Cutting planes from counting electrons and coupling spins: 7 electrons in 6 orbitals of the radical cation of formaldonitrone

CH₃NO⁺, the radical cation of formaldonitrone (SMILES C=[NH+][O-]). It lies in the xy plane. Bond lengths in Å: C–N 1.33; N–O 1.22. We keep 7 electrons in 6 localized ROHF/cc-pVDZ orbitals of the doublet, and freeze the other 16. Filled in the mean field: 1 = σ(C–N), 2 = πz(C–N–O), 3 = p(O). Half filled: 4 = pz(C) − pz(O). Empty: 5 = πz*(C–N), 6 = σ*(C–N).

H = Σ h_pq E_pq + ½ Σ (pq|rs)(E_pq E_rs − δ_qr E_ps), where E_pq = a_p†a_q + b_p†b_q, and a and b annihilate up and down electrons. Our bounds are for this finite model, defined by these rounded integrals, with h_pq = h_qp, (pq|rs) = (qp|rs) = (rs|pq) and all others zero. Repulsion integrals under 4 were replaced by their mean field. All energies are in millihartree.
h11 = −4225, h22 = −3621, h33 = −3664, h44 = −3512, h55 = −2820, h66 = −2822, h13 = −80, h16 = 358, h24 = 209, h25 = 304, h36 = −10, h45 = 226
(11|11) = 831, (11|22) = 555, (11|33) = 324, (11|44) = 359, (11|55) = 528, (11|66) = 719, (22|22) = 538, (22|33) = 391, (22|44) = 411, (22|55) = 447, (22|66) = 515, (33|33) = 790, (33|44) = 651, (33|55) = 295, (33|66) = 317, (44|44) = 664, (44|55) = 333, (44|66) = 348, (55|55) = 520, (55|66) = 534, (66|66) = 686
(12|12) = 59, (13|13) = 4, (14|14) = 14, (15|15) = 22, (16|16) = 164, (23|23) = 6, (24|24) = 80, (25|25) = 105, (26|26) = 25, (34|34) = 33, (36|36) = 10, (45|45) = 60, (46|46) = 7, (56|56) = 39
(11|13) = −17, (11|16) = −63, (11|24) = 90, (11|25) = −56, (11|36) = −31, (11|45) = 22, (22|16) = −89, (22|24) = 29, (22|25) = −102, (22|36) = −11, (22|45) = −30, (33|13) = 16, (33|16) = −48, (33|24) = −138, (33|25) = −27, (33|36) = 49, (33|45) = −112, (44|13) = 9, (44|16) = −37, (44|24) = −128, (44|25) = −16, (44|36) = 33, (44|45) = −102, (55|13) = −10, (55|16) = 21, (55|24) = 63, (55|25) = 7, (55|36) = −22, (55|45) = 49, (66|13) = −14, (66|16) = −32, (66|24) = 79, (66|25) = −37, (66|36) = −30, (66|45) = 32
(12|14) = 27, (12|15) = −4, (12|26) = −15, (12|56) = 40, (13|16) = −12, (13|24) = −8, (13|25) = −8, (13|45) = −8, (14|56) = 20, (15|26) = 22, (15|46) = 12, (15|56) = 8, (16|24) = 5, (16|25) = 99, (16|36) = −7, (16|45) = 55, (23|34) = −13, (24|25) = −7, (24|36) = −20, (24|45) = 49, (25|45) = 46, (26|46) = 11, (34|35) = −8, (36|45) = −16, (46|56) = 6

How far can a lower bound on the energy E of the lowest doublet be raised by linear inequalities that can be derived by hand, with no new matrix conditions? The variational 2-RDM (two-electron reduced density matrix) lower bound, or bootstrap, is a semidefinite program. Its unknowns are the one- and two-body moments (expectation values), and it minimizes ⟨H⟩ under conditions that the true state meets. The moments that it finds, the minimizer, need not be those of any state. They can be taken real, and averaged over spin rotations and the changes of orbitals' signs that leave H unchanged. For an open shell, averaging over rotations makes the program smaller but the bound weaker. We start with the sum rules ⟨N⟩ = 7, ⟨E_pq N⟩ = 7⟨E_pq⟩ and ⟨S²⟩ = ¾, and with ⟨O†O⟩ ≥ 0 for every O that removes two electrons (the P condition), adds two (Q) or moves one (G). At each step we try several further conditions, and keep the cheapest that gains at least two thirds as much as the best.

For orbital 1, say, α1 = a1†a1, β1 = b1†b1, α1′ = 1 − α1, n1 = E11, m1 = 2 − n1, q1 = n1 − 1, S1 is its spin, and z1, s1 and d1 project on zero, single and double occupation. A configuration lists the number of electrons in each orbital. The upper bound comes from a truncated configuration-interaction (CI) trial state, here CISD (up to two electrons moved from 222100), at −16770.547. Its main configurations, with their weights rounded down, are 222100 92.3%, 212110 3.3%, 222010 1.4%, 202120 1.1%, 112111 0.69%, 022102 0.31%. We build several such states with the help of full CI, which is affordable here, and pick one with a small error. Full CI also guides the search, by showing how much is left to gain. Numbers are computed in floating point unless they are called proved. Proved bounds are rounded outwards. Unproved energies and gains can be off by 1 in their last digit, as we round them so that they add up. Working uses the printed numbers, an expectation value given without working uses the unrounded moments, and a 0 may be a small number rounded.

Step 1. P, Q and G give −16782.846, which leaves a gap of 12.299. We show a few of the moments, rounded, in units of 10⁻⁴. We mostly pick ones that differ a lot from the trial state's, or that a test below depends on.
moment | meaning | trial state | minimizer
d6 | σ*(C–N) doubly occupied | 34 | 67
m3 | holes in p(O) | 14 | 214
q4 | excess electrons in orbital 4 | −175 | −53
z1 | σ(C–N) empty | 33 | 55
m2n5 | holes in πz(C–N–O) times electrons in πz*(C–N) | 918 | 1232
S1·S5 | spin correlation of σ(C–N) and πz*(C–N) | 19 | 48
E61E52 | electrons from σ(C–N) to σ*(C–N) and from πz(C–N–O) to πz*(C–N) | −1443 | −1741
Against the trial state, the minimizer changes the terms of H that move no electrons by +20.35. Among the others, it saves most on moving two electrons from σ(C–N) and πz(C–N–O) to πz*(C–N) and σ*(C–N) (−6.91), then a pair from σ(C–N) to σ*(C–N) (−4.14), then an electron from πz(C–N–O) to orbital 4 (−3.61).

To find the numbered tests, we scan thousands of simple inequalities at the minimizer, and pick a few that it breaks, favouring short ones with a large estimated gain. For contrast, we sometimes add one that it meets.

(1) The spin of πz*(C–N) can couple to σ(C–N) only while that holds one electron, and S1·S5 is −¾ in a singlet and ¼ in a triplet. So S1·S5 ≤ ¼ s1.
⟨¼ s1 − S1·S5⟩ = ¼(108) − 48 = −21, which is impossible. The trial state gives 3.4.

(2) The spin of σ*(C–N) can't pair fully with σ(C–N) and πz*(C–N) at once. They have spin j ≤ 1, and its product with a spin ½ is at least −(j + 1)/2. So S6·(S1 + S5) ≥ −s6.
⟨s6 + S1·S6 + S5·S6⟩ = 88 + (−70) + (−63) = −45, which is impossible. The trial state gives 13.9. Mixing in 45/58.9 ≈ 76% of the trial state would repair it, so alone it can close at most that much of the gap.

(3) Let T = S1 + S2 + S4, the spin of σ(C–N), πz(C–N–O) and orbital 4, and X = s4 − s1 − s2. If just 4 is singly occupied, X = 1 and a spin is left over, so T² ≥ ¾. Otherwise X ≤ 0. So T² ≥ ¾X.
⟨T² − ¾X⟩ = ⟨(3/2) s1 + (3/2) s2 + 2 S1·S2 + 2 S1·S4 + 2 S2·S4⟩ = (3/2)(108) + (3/2)(334) + 2(−44) + 2(23) + 2(−286) = 49, so it holds. The trial state gives 246.

(4) X = α4 + α5 − α2′ takes integer values, so X(X − 1) ≥ 0.
⟨½X(X − 1)⟩ = ⟨α2′ − α2′α4 − α2′α5 + α4α5⟩ = 387 − 329 − 307 + 211 = −38, which is impossible. The trial state gives 5.6.

A triangle inequality says that the probabilities of an occupation pattern on three spin orbitals and of its opposite have a nonnegative sum.
A condition's cost is its number of Lagrange multipliers: one for an equation or inequality, and r(r + 1)/2 for each spin block with r rows, which makes 2034 for P, Q and G. Its gain is the rise in the bound when we add it and solve again.
condition | cost | gain
(1) alone | 1 | 0.276
(2) alone | 1 | 0.361
(4) alone | 1 | 0.426
(1), (2) and (4) | 3 | 1.024
(4) for every choice of orbitals | 20 | 0.619
(1) for every choice of orbitals | 30 | 0.301
(2) for every choice of orbitals | 60 | 0.404
(3) for every choice of orbitals | 60 | 0.000
all triangle inequalities | 440 | 0.694
We keep (1), (2) and (4), and the gap falls to 11.275.

Step 2. The unit is now 10⁻⁵.
moment | meaning | trial state | minimizer
m3 | holes in p(O) | 139 | 1554
z1 | σ(C–N) empty | 328 | 618
m1n6 | holes in σ(C–N) times electrons in σ*(C–N) | 2179 | 3141
m3n5 | holes in p(O) times electrons in πz*(C–N) | 66 | 1862
E61E52 | electrons from σ(C–N) to σ*(C–N) and from πz(C–N–O) to πz*(C–N) | −14433 | −16585

(5) X = α6 + β6 − α1′ takes integer values, so X(X − 1) ≥ 0.
⟨½X(X − 1)⟩ = ⟨α1′ − α1′α6 − α1′β6 + α6β6⟩ = 1026 − 1008 − 562 + 497 = −47, which is impossible. The trial state gives 34. So alone it can close at most 47/81 ≈ 58% of the gap.

(6) W = 2 S1·S6 + S1·S2 vanishes unless σ(C–N) has an unpaired electron. If only orbital 6 has one too, W ≥ −3/2, and if only 2 has, W ≥ −¾. If both have, W is ¾ in the quartet and −¾ ± ½√3 in the doublets. So, rounding down, W ≥ −(13/8) s1.
⟨(13/8) s1 + 2 S1·S6 + S1·S2⟩ = (13/8)(816) + 2(−668) + (−393) = −403, which is impossible. The trial state gives 116. So alone it can close at most 403/519 ≈ 78% of the gap.

(7) The spin of σ*(C–N) can couple to σ(C–N) only while that holds one electron. So S1·S6 ≥ −¾ s1.
⟨¾ s1 + S1·S6⟩ = ¾(816) + (−668) = −56, which is impossible. The trial state gives 126. So alone it can close at most 56/182 ≈ 31% of the gap.

(8) Let F be the part of H on πz(C–N–O), orbital 4 and πz*(C–N), with the mean field of electrons outside (2 in orbital 1, 2 in orbital 3), which makes h22 = −1794, h44 = −1539, h55 = −1196, h24 = 99, h25 = 142 and h45 = 54.
Diagonalizing it for each number of electrons and spin that can occur there, and rounding down to eighths, shows that F is at least: (0, 0) 0, (1, ½) −1849.75, (2, 0) −3181.75, (2, 1) −3019.125, (3, ½) −3874.125, (3, 3/2) −3583, (4, 0) −4099.125, (4, 1) −3997.75, (5, ½) −3797.125, (6, 0) −3062.
With X = n2 + n4 + n5 − 3 and T = S2 + S4 + S5, it follows that F ≥ L = −3884.75 − 459 X + 244 X² + 14 T². This is a subsystem constraint.
As plain numbers, the minimizer has ⟨F⟩ = −3875.252, ⟨X⟩ = 0.01485, ⟨X²⟩ = 0.0186 and ⟨T²⟩ = 0.73605, so ⟨F − L⟩ = −3875.252 + 3884.75 + 459(0.01485) − 244(0.0186) − 14(0.73605) ≈ 1.471, so it holds. The trial state gives 4.86.

condition | cost | gain
(5) alone | 1 | 0.073
(6) alone | 1 | 0.252
(7) alone | 1 | 0.040
(5) for every choice of orbitals | 30 | 0.073
(7) for every choice of orbitals | 30 | 0.040
(3) for every choice of orbitals | 60 | 0.000
(6) for every choice of orbitals | 120 | 0.274
all triangle inequalities | 440 | 0.287
We keep (6) alone, and the gap falls to 11.023.

Step 3. The unit is now 10⁻⁴.
moment | meaning | trial state | minimizer
d6 | σ*(C–N) doubly occupied | 34 | 54
m3 | holes in p(O) | 14 | 164
m1m3 | holes in σ(C–N) times holes in p(O) | 0 | 106
m3n5 | holes in p(O) times electrons in πz*(C–N) | 7 | 194
E61E52 | electrons from σ(C–N) to σ*(C–N) and from πz(C–N–O) to πz*(C–N) | −1443 | −1634

(9) X = β3′ + α6 − α1′ takes integer values, so X(X − 1) ≥ 0.
⟨½X(X − 1)⟩ = ⟨α1′ − α1′β3′ − α1′α6 + β3′α6⟩ = 103 − 22 − 100 + 8 = −11, which is impossible. The trial state gives 5.3. So alone it can close at most 11/16.3 ≈ 67% of the gap.

(10) The spin of σ*(C–N) can't pair fully with σ(C–N), p(O) and πz*(C–N) at once. They have spin j ≤ 3/2. So S6·(S1 + S3 + S5) ≥ −(5/4) s6.
⟨(5/4) s6 + S1·S6 + S3·S6 + S5·S6⟩ = (5/4)(106) + (−66) + (−53) + (−40) = −26.5, which is impossible. The trial state gives 32. So alone it can close at most 26.5/58.5 ≈ 45% of the gap.

condition | cost | gain
(9) alone | 1 | 0.152
(10) alone | 1 | 0.137
(9) and (10) | 2 | 0.229
(5) for every choice of orbitals | 30 | 0.000
(9) for every choice of orbitals | 60 | 0.152
all triangle inequalities | 440 | 0.171
We keep (9) and (10), and the gap falls to 10.794.

One more scan finds no promising inequality that differs much from the earlier tests, so we stop.

Erdahl's T1 condition is ⟨O†O + OO†⟩ ≥ 0 for any sum O of products of three annihilators. The three-body terms cancel. T2 is like T1, but for products of a creator followed by two annihilators. T2′ extends T2 by letting each of its two squares add its own single annihilators, on any of the same orbitals, to O.
These three additions cost 6, and close 12% of the gap. Leaving out each addition in turn would lose 1.177, 0.326 and 0.229. For comparison, P, Q and G would leave 4.936 with all of T1 at a cost of 2695, or 1.770 with all of T2′ at a cost of 30201. On top of all of T2′, our inequalities would add next to nothing.

For the member of the multiplet with Sz = S, which S₊ annihilates, instead of the average over rotations, P, Q and G alone would cost 5772 and leave an energy gap of 4.944.

For the conditions that we kept, the Lagrange multipliers write H as a constant plus terms with nonnegative expectation values (a sum-of-squares certificate, too long to print). Rounding them and the trial state, checking in exact arithmetic and rounding the result outwards proves −16781.341 ≤ E ≤ −16770.546.
Evaluating the certificate in the trial state shows where the remaining gap is, rounded so as to add up: 0.547 in P, 1.653 in Q, 7.710 in G, 0.443 in (1), (2) and (4), 0.141 in (6) and 0.300 in (9) and (10). Full CI gives −16772.028, so 1.481 of the gap is the trial state's own error.